Entropy of the five-colouring problem on the stacked square–octagon lattice

The infinite stacked square–octagon lattice has sites A, B, C and D in each cell (x,y,z). The bonds are A–A(0,0,1), A–B, A–C, A–D(0,−1,0), B–B(0,0,1), B–C(−1,0,0), B–D, C–C(0,0,1), C–D, D–D(0,0,1) and their translates, where a bare letter means cell 0. Each site has one of the colours a, b, c, d, e, and δᵢⱼ is 1 for equal colours and 0 otherwise. The Boltzmann weight has a factor (1 − δᵢⱼ) for each bond. Z sums these weights on a box of N sites with free boundaries. Bound p = lim (ln Z)/N, the entropy per site.

Bounds are rounded outwards (lower ones down, upper ones up), and the gaps between them come from the printed numbers.

Label sublattices by x + y + z mod 2, and give the states a, b, c, d, e independent probabilities (1/3, 0, 1/3, 1/3, 0) on A₀, B₁, C₁ and D₀; (0, 1/2, 0, 0, 1/2) on A₁, B₀, C₀ and D₁, which breaks no exclusion. No state has an entropy above p, so p ≥ 0.8958.

Order the sites by z, then y, then x, then letter, and write the weight as a product of one factor W per site, which depends on that site and on a few earlier ones, its shield. Summing over the last site turns its W into a number R(shield), and so on backwards, so each site multiplies Z by between min R and max R. Moving a positive factor from some sites in one W to their translates in another leaves p unchanged, and can make R more even. Each site is numbered 0, and its shield 1, 2, … is the first k of its list, but always includes those before the semicolon, with which it interacts.
A: D(0,−1,0), A(0,0,−1); C(−1,0,0), C(0,0,−1), B(0,0,−1), D(0,0,−1), B(1,0,−1), A(0,1,−1), D(1,−1,0)
B: A, C(−1,0,0), B(0,0,−1); D(0,0,−1), A(0,1,−1), C(0,0,−1), D(−1,0,0), D(0,−1,0), B(0,1,−1)
C: A, C(0,0,−1); B, B(1,0,−1), D(0,0,−1), D(1,−1,0), D(1,0,−1), A(1,0,−1), A(0,1,−1)
D: C, B, D(0,0,−1); A(0,1,−1), C(0,1,−1), B(0,1,−1), D(0,1,−1), A, B(1,1,−1)
Shield states are listed up to permuting the colours. States that break an exclusion within the shield cannot occur, and are left out.

With nothing moved, only the sites that interact with site 0 matter.
A: W = (1 − δ₀₁)(1 − δ₀₂), so R(aa) = 4, R(ab) = 3.
B: W = (1 − δ₀₁)(1 − δ₀₂)(1 − δ₀₃), so R(aaa) = 4, R(aab) = R(aba) = R(abb) = 3, R(abc) = 2.
C: W = (1 − δ₀₁)(1 − δ₀₂), so R(aa) = 4, R(ab) = 3.
D: W = (1 − δ₀₁)(1 − δ₀₂)(1 − δ₀₃), so R(aaa) = 4, R(aab) = R(aba) = R(abb) = 3, R(abc) = 2.
Hence 3 × 2 × 3 × 2 ≤ e^(4p) ≤ 4 × 4 × 4 × 4, and 0.895 ≤ p ≤ 1.387.

At k = 3, move factors from 1,2 of B to 0,3 of A and 1,2 of D to 0,3 of C.
A: W = (1 − δ₀₁)(1 − δ₀₂) · (4/3)^δ₀₃, so R(aaa) = 4, R(aab) = 4/3 + 3 = 13/3, R(aba) = R(abb) = 3, R(abc) = 4/3 + 2 = 10/3.
B: W = (1 − δ₀₁)(1 − δ₀₂)(1 − δ₀₃) · (3/4)^δ₁₂, so R(aaa) = R(aba) = R(abb) = 4×3/4 = 3, R(aab) = 3×3/4 = 9/4, R(abc) = 2.
C: With the exclusion already obeyed on 1–3, W = (1 − δ₀₁)(1 − δ₀₂) · (4/3)^δ₀₃, so R(aab) = 4/3 + 3 = 13/3, R(abb) = 3, R(abc) = 4/3 + 2 = 10/3.
D: W = (1 − δ₀₁)(1 − δ₀₂)(1 − δ₀₃) · (3/4)^δ₁₂, so R(aaa) = R(aba) = R(abb) = 4×3/4 = 3, R(aab) = 3×3/4 = 9/4, R(abc) = 2.
Hence 3 × 2 × 3 × 2 ≤ e^(4p) ≤ 13/3 × 3 × 13/3 × 3, and 0.895 ≤ p ≤ 1.283.

At k = 4, move factors from 1,2 of A to 0,4 of D; 2,3 of B to 0,4 of C; 1,2 of C to 0,4 of A and 2,3 of D to 0,4 of B.
A: With the exclusion already obeyed on 2–4, W = (1 − δ₀₁)(1 − δ₀₂) · (3/4)^(−δ₀₄ + δ₁₂), so R(aaab) = R(aabb) = R(aabc) = 1 + 3×3/4 = 13/4, R(abaa) = R(abba) = R(abca) = 3, and otherwise R = 10/3.
B: With the exclusion already obeyed on 3–4, W = (1 − δ₀₁)(1 − δ₀₂)(1 − δ₀₃) · (3/4)^(−δ₀₄ + δ₂₃), so R(aaab) = 13/4, R(aaba) = R(abab) = 3, R(aabc) = R(abac) = 4/3 + 2 = 10/3, R(abba) = 9/4, R(abbc) = 5/2, R(abca) = R(abcb) = 2, R(abcd) = 7/3.
C: With the exclusion already obeyed on 1–3 and 2–4, W = (1 − δ₀₁)(1 − δ₀₂) · (4/3)^(δ₀₄ − δ₁₂), so R(aabb) = R(aabc) = 1 + 3×3/4 = 13/4, R(abba) = R(abca) = 3, R(abbc) = R(abcc) = R(abcd) = 4/3 + 2 = 10/3.
D: With the exclusion already obeyed on 3–4, W = (1 − δ₀₁)(1 − δ₀₂)(1 − δ₀₃) · (4/3)^(δ₀₄ − δ₂₃), so R(aaab) = 13/4, R(aaba) = R(abab) = 3, R(aabc) = R(abac) = 4/3 + 2 = 10/3, R(abba) = 9/4, R(abbc) = 5/2, R(abca) = R(abcb) = 2, R(abcd) = 7/3.
Hence 3 × 2 × 3 × 2 ≤ e^(4p) ≤ 10/3 × 10/3 × 10/3 × 10/3, and 0.895 ≤ p ≤ 1.204.

Next, arbitrary moved factors are optimized for each side separately, the lower one by a local search. The upper bound is then the Markov entropy decomposition, which replaces the entropy per site by that of a site given its shield. Gaps are relative to Δ ≈ 1.08, the midpoint of the best bounds.
k | shield states | p ≥ | p ≤ | gap/Δ | time
2 | 14 | 0.895 | 1.387 | 46% | 0.09 s
3 | 18 | 0.895 | 1.283 | 36% | 0.09 s
4 | 37 | 0.895 | 1.195 | 28% | 0.1 s
5 | 101 | 0.943 | 1.131 | 17% | 0.2 s
6 | 327 | 1.006 | 1.127 | 11% | 0.2 s
7 | 1,098 | 1.020 | 1.127 | 9.9% | 0.5 s
8 | 3,932 | 1.035 | 1.120 | 7.9% | 2 s
9 | 16,168 | 1.048 | 1.120 | 6.7% | 7 s

The table's lower bounds first beat the product state's at k = 5. The Bethe approximation, 1.0516, is not excluded by the bounds. At k = 6, the upper bound is 1.387 with nothing moved, no better with one-site factors, 1.151 with pairs, 1.131 with triples and 1.127 with four-site factors, as with all factors.